Spin conditions in density-matrix bounds: PbF at 3 Å, (9e, 7o)

The bond is stretched from 2.06 to 3 Å. H is the Coulomb Hamiltonian of 9 electrons in the 7 natural orbitals of a ²B₁ CASSCF/def2-SVP (core potential on Pb) solution, with 11 inner orbitals (6 a₁, 1 a₂, 2 b₁, 2 b₂) kept full. This finite model is defined by its integrals in double precision, and its lower bounds say nothing about the continuum.

Orbitals (C2v labels; main atomic weights; outer means beyond the valence shells):
1 (a₁): Pb 6sσ
2 (b₁), 3 (b₂): F 2pπ
4 (a₁): σ; F 2p 81%, Pb 6p 18%
5 (b₁): Pb 6pπ
6 (a₁): σ*; Pb 6p 64%, F 2p 16%, non-valence 18%
7 (b₂): outer F pπ

The determinant Φ with occupations |2222100⟩ and unpaired spins up lies at −291.0965 hartree. E is H's lowest doublet eigenvalue, in millihartree (mEh) from there, and −E will be called the correlation energy. How much does each way of imposing the spin tighten the lower bound, and can the bounds order the doublet and the quartet of this H?

Energy bounds are rounded outwards (lower ones down, upper ones up). The gaps and percentages that follow come from the printed numbers.

⟨H⟩ is linear in the one- and two-electron density matrices (the moments), so its minimum under conditions that every state obeys is a lower bound, here certified in interval arithmetic. The minimizing moments are called the optimum. With annihilators a, occupations n = a†a and their total N, ⟨B†B⟩ ≥ 0 for any linear combination B of monomials aa (D), a†a† (Q) or a†a (G). For aaa (T1) or a†aa (T2), the three-electron terms cancel in ⟨B†B + BB†⟩ ≥ 0. T2′ is ⟨B†B + CC†⟩ ≥ 0, where C is of type a†aa and B adds single annihilators to it.

Full CI (124 ²B₁ functions) gives a state Ψ with the leading weights |2222100⟩ 0.955, |2220120⟩ 0.029, |2211111⟩ 0.0086, |2202102⟩ 0.0031, |2121210⟩ 0.0015, |2221110⟩ 0.00077 and occupations 1.999, 1.998, 1.984, 1.930, 1.002, 0.072, 0.016. Ψ proves E ≤ −69.858 and is numerically exact, so a lower bound's gap to that is its own slack. The lowest quartet (⁴B₁, led by |2221110⟩ 0.989, |2121210⟩ 0.0040) is at most 189.404 and the lowest sextet (⁶B₁, led by |2211111⟩ 0.994, |2111211⟩ 0.0055) is at most 1345.1.

With only ⟨X(N − 9)⟩ = 0, for X = 1 or a†a, every spin is admitted. ⟨X(S_z − 1/2)⟩ = 0 admits every S ≥ 1/2. ⟨S²⟩ = 3/4 can also be put on spin-averaged moments. One can also fix ⟨S²⟩ together with any S_z of the doublet. In the top component, S_z = 1/2, which is Ψ's and has 5 ↑ and 4 ↓ electrons, ⟨S₋S₊⟩ = 3/4 − 1/2×3/2 = 0, so ⟨XS₊⟩ = 0 as well.

Lower bounds on E, with gaps over the correlation energy (– was not run):
imposed | moments | DQG | DQG+T1 | DQG+T1+T2′ | seconds | ⟨S²⟩ at DQG
no spin | 209 | −74.17 (6.2%) | −71.793 (2.8%) | −70.030 (0.25%) | 0.1/0.2/1.3 | 0.76
S², averaged | 209 | −74.17 (6.2%) | −71.725 (2.7%) | −70.028 (0.24%) | 0.1/0.2/0.8 | 0.75
S_z = 1/2 alone | 503 | −72.29 (3.5%) | −71.278 (2.0%) | – | 0.2/0.6 | 0.75
S², S_z = 1/2, S₊ | 503 | −72.27 (3.5%) | −71.277 (2.0%) | −69.914 (0.080%) | 0.3/0.6/3.8 | 0.75

The top component closes 44% of the averaged DQG gap.

Even in the top component, the DQG optimum violates T1, for example on orbitals 3 [F 2pπ], 4 [σ] and 7 [outer F pπ]. For B = a₇↓a₄↓a₃↓ (braces are anticommutators), {B†, B} = n₃↓n₄↓n₇↓ + (1−n₃↓)(1−n₄↓)(1−n₇↓) = 1 − n₃↓ − n₄↓ − n₇↓ + n₃↓n₄↓ + n₃↓n₇↓ + n₄↓n₇↓ has the rounded mean 0.0000 in Ψ, but −0.0008 in that optimum. Alone, this inequality gives E ≥ −72.23, closing 1.7% of the gap.

There too, the DQG optimum violates T2, for example on orbitals 3 [F 2pπ], 6 [σ*] and 7 [outer F pπ]. Take B₁ = a†₆↑a₆↓a₃↓ and B₂ = a†₇↑a₇↓a₃↓.
rounded mean of | Ψ | DQG
{B₁†, B₁} = n₃↓(1−n₆↑)n₆↓ + (1−n₃↓)n₆↑(1−n₆↓) = n₆↑ − n₃↓n₆↑ + n₃↓n₆↓ − n₆↑n₆↓ | 0.0059 | 0.0068
{B₂†, B₂} = n₃↓(1−n₇↑)n₇↓ + (1−n₃↓)n₇↑(1−n₇↓) | 0.0002 | −0.0002
{B₁†, B₂} = [n₃↓ + (1−n₃↓)]a†₆↓a†₇↑a₇↓a₆↑ = a†₆↓a†₇↑a₇↓a₆↑ | −0.0011 | −0.0022
The last column's −0.0002 for B₂ is already impossible, and the cross term makes it worse. For B = B₁ + 2B₂, ⟨B†B + BB†⟩ = 0.0068 − 4×0.0002 − 4×0.0022 = −0.0028, against 0.0023 in Ψ. Alone, this 2×2 block gives E ≥ −72.15, closing 5.0% of the gap.

With averaged moments, the DQG optimum violates T1, for example on orbitals 5 [Pb 6pπ] and 6 [σ*]. For B = a₆↑a₅↓a₅↑, {B†, B} = n₅↑n₅↓n₆↑ + (1−n₅↑)(1−n₅↓)(1−n₆↑) = 1 − n₅↑ − n₅↓ − n₆↑ + n₅↑n₅↓ + n₅↑n₆↑ + n₅↓n₆↑ has the mean 0.001 in the averaged Ψ, but −0.005 in that optimum.

The quartet is bounded with averaged moments and ⟨S²⟩ = 15/4. With the top component's bounds and the two trial energies, that encloses its height above the doublet.
conditions | quartet ≥ | at least | at most
DQG | 184.85 | 184.85 − (−69.858) = 254.708 | 189.404 − (−72.27) = 261.674
DQG+T1 | 188.236 | 188.236 − (−69.858) = 258.094 | 189.404 − (−71.277) = 260.681
DQG+T1+T2′ | 189.306 | 189.306 − (−69.858) = 259.164 | 189.404 − (−69.914) = 259.318
DQG proves that the doublet is the lower of the two in these orbitals, and the last rung pins the splitting to a width of 0.154, or 0.059% of the trial energies' difference.